Beyond T2 with three-electron density matrices: oxalyl fluoride (C₂F₂O₂), (10e, 8o)

The model geometry is planar C2h, with these bond lengths in Å: C1–F1, C2–F2 1.34; C1–O1, C2–O2 1.18; C1–C2 1.53. Angles: F1–C1–C2 110°, O1–C1–C2 128°. Dihedral: F1–C1–C2–F2 180°. H is the Coulomb Hamiltonian of 10 electrons in the 8 natural orbitals of a ¹Ag CASSCF/cc-pVDZ solution, with 18 inner orbitals (9 ag, 9 bu) kept full. This finite model is defined by its integrals in double precision, and its lower bounds say nothing about the continuum.

Orbitals (C2h labels; main atomic weights):
1 (bg): nonbonding π; F 2p 95%
2 (au): π(C–F); F 2p 94%
3 (ag): σ(C1–C2); C 2p 60%, C 2s 35%
4 (au): π(C–O, C–C); O 2p 55%, C 2p 42%
5 (bg): π(C–O); O 2p 71%, C 2p 27%
6 (au): π*(C–O); C 2p 51%, O 2p 43%
7 (bg): π*(C–O, C–C); C 2p 66%, O 2p 28%
8 (bu): σ*(C1–C2); C 2s 48%, C 2p 41%

The determinant Φ with occupations |22222000⟩ lies at −424.3553 hartree. E is H's lowest singlet eigenvalue, in millihartree (mEh) from there, and −E will be called the correlation energy. How much of the gap that the two-electron conditions leave do the four three-electron conditions close, and which of them matter?

Energy bounds are rounded outwards (lower ones down, upper ones up). The gaps and percentages that follow come from the printed numbers.

⟨H⟩ is linear in the one- and two-electron density matrices (the moments), so its minimum under conditions that every state obeys is a lower bound, here certified in interval arithmetic. The minimizing moments are called the optimum. With annihilators a, occupations n = a†a and their total N, ⟨B†B⟩ ≥ 0 for any linear combination B of monomials aa (D), a†a† (Q) or a†a (G). For aaa (T1) or a†aa (T2), the three-electron terms cancel in ⟨B†B + BB†⟩ ≥ 0. The moments are spin-invariant, and obey the sum rules ⟨X(N − 10)⟩ = ⟨XS_z⟩ = 0 for X = 1 or a†a.

Full CI (320 ¹Ag functions) gives a state Ψ with the leading weights |22222000⟩ 0.917, |22211110⟩ 0.032, |22220200⟩ 0.017, |22202200⟩ 0.011, |22022002⟩ 0.0074, |22220020⟩ 0.0050. Ψ proves E ≤ −91.7318 and is numerically exact, so a lower bound's gap to that is its own slack. With two-electron moments alone:
conditions | E ≥ | gap | gap over −E | seconds
DQG | −98.05 | 6.3182 | 6.9% | 0.2
DQG+T1 | −92.904 | 1.1722 | 1.3% | 0.4
DQG+T1+T2 | −91.8346 | 0.1028 | 0.11% | 2.4

T1 and T2 each ask only that a sum of two squares be positive. With three-electron moments as further unknowns, each square can be held positive alone: ⟨B†B⟩ ≥ 0 for B of type aaa (D3) and a†a†a† (Q3), which add up to T1, and a†aa (E3) and a†a†a (F3), which add up to T2. The sum rules, now also with X = a†a†aa, tie the 120 electron triples to the 45 pairs. The unknowns grow from 334 to 4,418, and the new conditions are matrices of these sizes, by spatial symmetry.
operators | ag | bg | au | bu
D3, Q3, spin 1/2 | 37 | 47 | 47 | 37
D3, Q3, spin 3/2 | 15 | 13 | 13 | 15
E3, F3, spin 1/2 | 112 | 144 | 144 | 112
E3, F3, spin 3/2 | 52 | 60 | 60 | 52

Each line below adds some of them to DQG+T1+T2. An eigenvalue is the least value of a condition's mean square over B with coefficients of norm 1, and the last column has those below −10⁻⁵ of the conditions left out, at the optimum found. That optimum is uncertified. Its three-electron moments do not enter ⟨H⟩ and need not be unique, so one violated inequality can sometimes be mended at no cost, even where the whole condition cannot.
added | E ≥ | gap over −E | share of the DQG+T1+T2 gap closed | seconds | eigenvalues
D3 and Q3 | −91.8335 | 0.11% | 1.1% | 60 | E3 −0.00094, F3 −0.00094
E3 | −91.7738 | 0.046% | 59% | 67 | Q3 −0.00039, F3 −0.00051
F3 | −91.7530 | 0.023% | 79% | 85 | D3 −0.00012, E3 −0.00019
E3 and F3 | −91.7367 | 0.0053% | 95% | 103 | –
all four | −91.7364 | 0.0050% | 96% | 97 | –

With D3 and Q3, the optimum violates E3, for example on orbitals 3 [σ(C1–C2)], 6 [π*(C–O)] and 8 [σ*(C1–C2)]. Take B₁ = a†₈↓a₆↑a₃↑ and B₂ = a†₃↓a₈↑a₆↑.
rounded mean of | Ψ | optimum
B₁†B₁ = n₃↑n₆↑(1−n₈↓) = n₃↑n₆↑ − n₃↑n₆↑n₈↓ | 0.04523 | 0.04537
B₂†B₂ = (1−n₃↓)n₆↑n₈↑ | 0.00039 | 0.00032
B₁†B₂ = n₆↑a†₃↑a†₃↓a₈↓a₈↑ | −0.00408 | −0.00434
In the last column the cross term's size exceeds the Cauchy–Schwarz limit √(0.04537×0.00032) = 0.00381. For B = B₁ + 9B₂, ⟨B†B⟩ = 0.04537 + 81×0.00032 − 18×0.00434 = −0.00683, against 0.00338 in Ψ. T2 lets this pass, because the optimum's ⟨BB†⟩ is about 75, which makes up for it. Imposing this 2×2 block alone gains next to nothing.

With E3, the optimum violates F3, for example on orbitals 1 [nonbonding π] and 3 [σ(C1–C2)]. For B = a†₁↑a†₃↑a₃↓, B†B = (1−n₁↑)(1−n₃↑)n₃↓ = n₃↓ − n₁↑n₃↓ − n₃↑n₃↓ + n₁↑n₃↑n₃↓ has the rounded mean 0.00000 in Ψ, but −0.00003 in that optimum. T2 lets this pass, because the optimum's ⟨BB†⟩ is about 0.0017, which makes up for it. Imposing this inequality alone gains next to nothing.

The optima can be compared with Ψ. In this selection, n with no arrow counts both spins, and S is an orbital's spin.
rounded mean of | Ψ | all four | DQG+T1+T2 | DQG
n₁ | 2.000 | 2.000 | 2.000 | 1.999
n₂ | 1.999 | 1.999 | 1.999 | 1.999
n₃ | 1.980 | 1.980 | 1.980 | 1.975
n₄ | 1.933 | 1.933 | 1.933 | 1.933
n₅ | 1.919 | 1.919 | 1.919 | 1.913
n₆ | 0.093 | 0.093 | 0.094 | 0.099
n₇ | 0.056 | 0.056 | 0.056 | 0.058
n₈ | 0.020 | 0.020 | 0.020 | 0.025
a†₆↑a†₆↓a₅↓a₅↑ | −0.130 | −0.130 | −0.131 | −0.140
a†₆↑a†₆↓a₄↓a₄↑ | −0.101 | −0.101 | −0.102 | −0.102
a†₈↑a†₈↓a₃↓a₃↑ | −0.089 | −0.089 | −0.089 | −0.097
S₆·S₇ | −0.024 | −0.024 | −0.024 | −0.021
S₄·S₅ | −0.024 | −0.024 | −0.024 | −0.023

So −91.7364 ≤ E ≤ −91.7318. The three-electron conditions divide the gap by about 0.1028/0.0046 = 22, for 40 times the run time.